Temple's bound for an excited level of Li₂H₄⁹⁺ as a piece of the simple cubic lattice

Nuclei 1–6, of charges 1, 1, 3, 3, 1, 1, are fixed at (0,0,0), (0,0,1), (0,1,1), (1,0,1), (1,1,1) and (1,1,2), in units of 1.5. An electron in ℝ³, at distances r₁, …, r₆ from them, has H = −½Δ − 1/r₁ − 1/r₂ − 3/r₃ − 3/r₄ − 1/r₅ − 1/r₆ in atomic units. We enclose the lowest level E that transforms like z under C₂h, about the centroid, from a trial function's mean ⟨H⟩ and variance σ².

Bounds are rounded outwards (lower ones down, upper ones up), and gaps come from the printed numbers. Each basis's ⟨H⟩ and Eckart's numerator are rounded up, and ρ and Eckart's denominator down.

The point group C₂h makes the sites within {1,6}, {2,5} and {3,4} equivalent. The distances, which the sums use unrounded, are
site | to 1 | to 2 | to 3 | to 4 | to 5 | to 6 | others' charge/distance, summed
1 | 0 | 1.5 | 2.12 | 2.12 | 2.60 | 3.67 | 4.15
2 | 1.5 | 0 | 1.5 | 1.5 | 2.12 | 2.60 | 5.52
3 | 2.12 | 1.5 | 0 | 2.12 | 1.5 | 2.12 | 3.69

All trial functions below have E's symmetry. If ρ is at most the next level of that symmetry, then ⟨(H−E)(H−ρ)⟩ ≥ 0, so E ≥ ⟨H⟩ − σ²/(ρ − ⟨H⟩) once ⟨H⟩ < ρ. Birman–Schwinger with N Sturmian shells on each of the 6 sites and a bounded tail certifies these floors under the first three such levels:
N | lowest | second | third | time
2 | −8.11 | −7.99 | −7.39 | 40 ms
4 | −5.68 | −5.16 | −4.14 | 40 ms
6 | −5.54 | −5.03 | −3.59 | 70 ms
8 | −5.52 | −5.01 | −3.52 | 0.2 s
12 | −5.52 | −5.01 | −3.50 | 2.2 s
13 | −5.513 | −5.001 | −3.490 | 3.6 s
So take ρ = −5.01.

As a first trial function u, add up
2e^(−2rᵢ²) for i = 1, and its negative for i = 6;
4e^(−0.4rᵢ²) + 10e^(−2rᵢ²) + e^(−12rᵢ²) for i = 2, and its negative for i = 5.
With T = −½Δ and V = T − H, normalized u has ⟨T⟩ = 1.658, ⟨V⟩ = 6.820, ‖Tu‖² = 5.80, 2⟨Tu,Vu⟩ = 27.99 and ⟨V²⟩ = 50.49. So ⟨H⟩ is in [−5.162, −5.161] and σ² = ‖Hu‖² − ⟨H⟩² ≈ 5.80 − 27.99 + 50.49 − 26.64, from unrounded integrals, is at most 1.66, which gives E ≥ −5.162 − 1.66/0.151 ≥ −16.2.

Now give each site Gaussians with exponents 0.04×2.5ʲ, j = 0–32 for s, 0–16 for p, 0–7 for d and 2–5 for f, and keep their combinations of that symmetry; the interval integrals take 23 s. Temple uses the Ritz vector, and Lehmann's bound is Temple's maximized over the basis, which grows in j or in angular momentum, whichever gives the smaller σ². The split is the percentage of σ² within 0.06 of a site, from 0.06 to 0.6, and beyond 0.6 (uncertified).
basis | size | ⟨H⟩ | σ² ≤ | split | Temple | Lehmann | its gap/(−E)
s, j≤4 | 10 | −5.249 | 1.53 | 24/44/32 | −11.66 | −11.45 | 113%
sp, j≤4 | 40 | −5.477 | 0.895 | 35/54/11 | −7.40 | −7.29 | 33%
sp, j≤7 | 64 | −5.502 | 0.359 | 71/16/13 | −6.24 | −6.17 | 12%
sp, j≤11 | 96 | −5.502 | 0.125 | 43/21/36 | −5.76 | −5.71 | 3.8%
spd, j≤11 | 160 | −5.510 | 0.0530 | 93/3/4 | −5.62 | −5.62 | 2.0%
spd, j≤16 | 200 | −5.5104 | 0.00842 | 60/13/27 | −5.528 | −5.526 | 0.28%
spd, j≤21 | 210 | −5.51041 | 0.00402 | 16/28/56 | −5.5185 | −5.5163 | 0.11%
spdf, j≤21 | 258 | −5.51060 | 0.000696 | 76/9/15 | −5.5120 | −5.5120 | 0.025%
spdf, j≤26 | 268 | −5.510609 | 0.000229 | 26/27/47 | −5.51107 | −5.51101 | 0.0073%
spdf, j≤32 | 280 | −5.510609 | 0.000182 | 7/34/59 | −5.51098 | −5.51091 | 0.0055%
In the last row Temple's bound is 0.000182/0.501 ≈ 0.00036 under ⟨H⟩, and beats the Sturmian floor −5.513.

Raising the top exponent from 954 to 93132 divides σ² by 6.3 and lifts Temple's bound by 0.092, while the unrounded ⟨H⟩ moves by 2×10⁻⁶. A missing cusp costs variance in proportion to (charge × ψ)² at the site. The best ψ has |ψ| = 0.20 at {1,6}, |ψ| = 0.62 at {2,5} and |ψ| < 0.0001 at {3,4}, which, counting every site, predicts shares of 9%, 91% and <1%; within 0.06 of the sites, the row spd, j≤11 has 9%, 90% and <1%.

Leaving out some of the 280 functions moves the two unrounded bounds as follows:
left out | ⟨H⟩ rises by | Lehmann falls by
j>11 | 1.9×10⁻⁶ | 0.086
exponents up to 0.1 | 4.5×10⁻⁷ | 6.8×10⁻⁶
p | 0.015 | 0.32
d | 0.0051 | 0.063
f | 0.00020 | 0.0043
those on {1,6} | 0.0040 | 0.015
those on {2,5} | 0.042 | 0.48
those on {3,4} | 0.011 | 0.28

The second level's floor from N = 2, −7.99, is under E itself and can't serve as ρ. With ρ = −5.16 from N = 4, Temple's last gap would be 0.00052 in place of 0.00036. Lehmann's method with two levels under ρ = −3.49 gives E ≥ −5.51069. Its floor for the second level of this symmetry, with the second Ritz value, puts that level in [−5.0003, −4.9992], which is [0.5103, 0.5115] above E. By Eckart's inequality, at most (⟨H⟩ − E)/(ρ − E) ≤ 8.1×10⁻⁵/0.500 ≤ 0.00017 of the last Ritz vector's squared norm lies outside the true state. Altogether −5.51069 ≤ E ≤ −5.510609.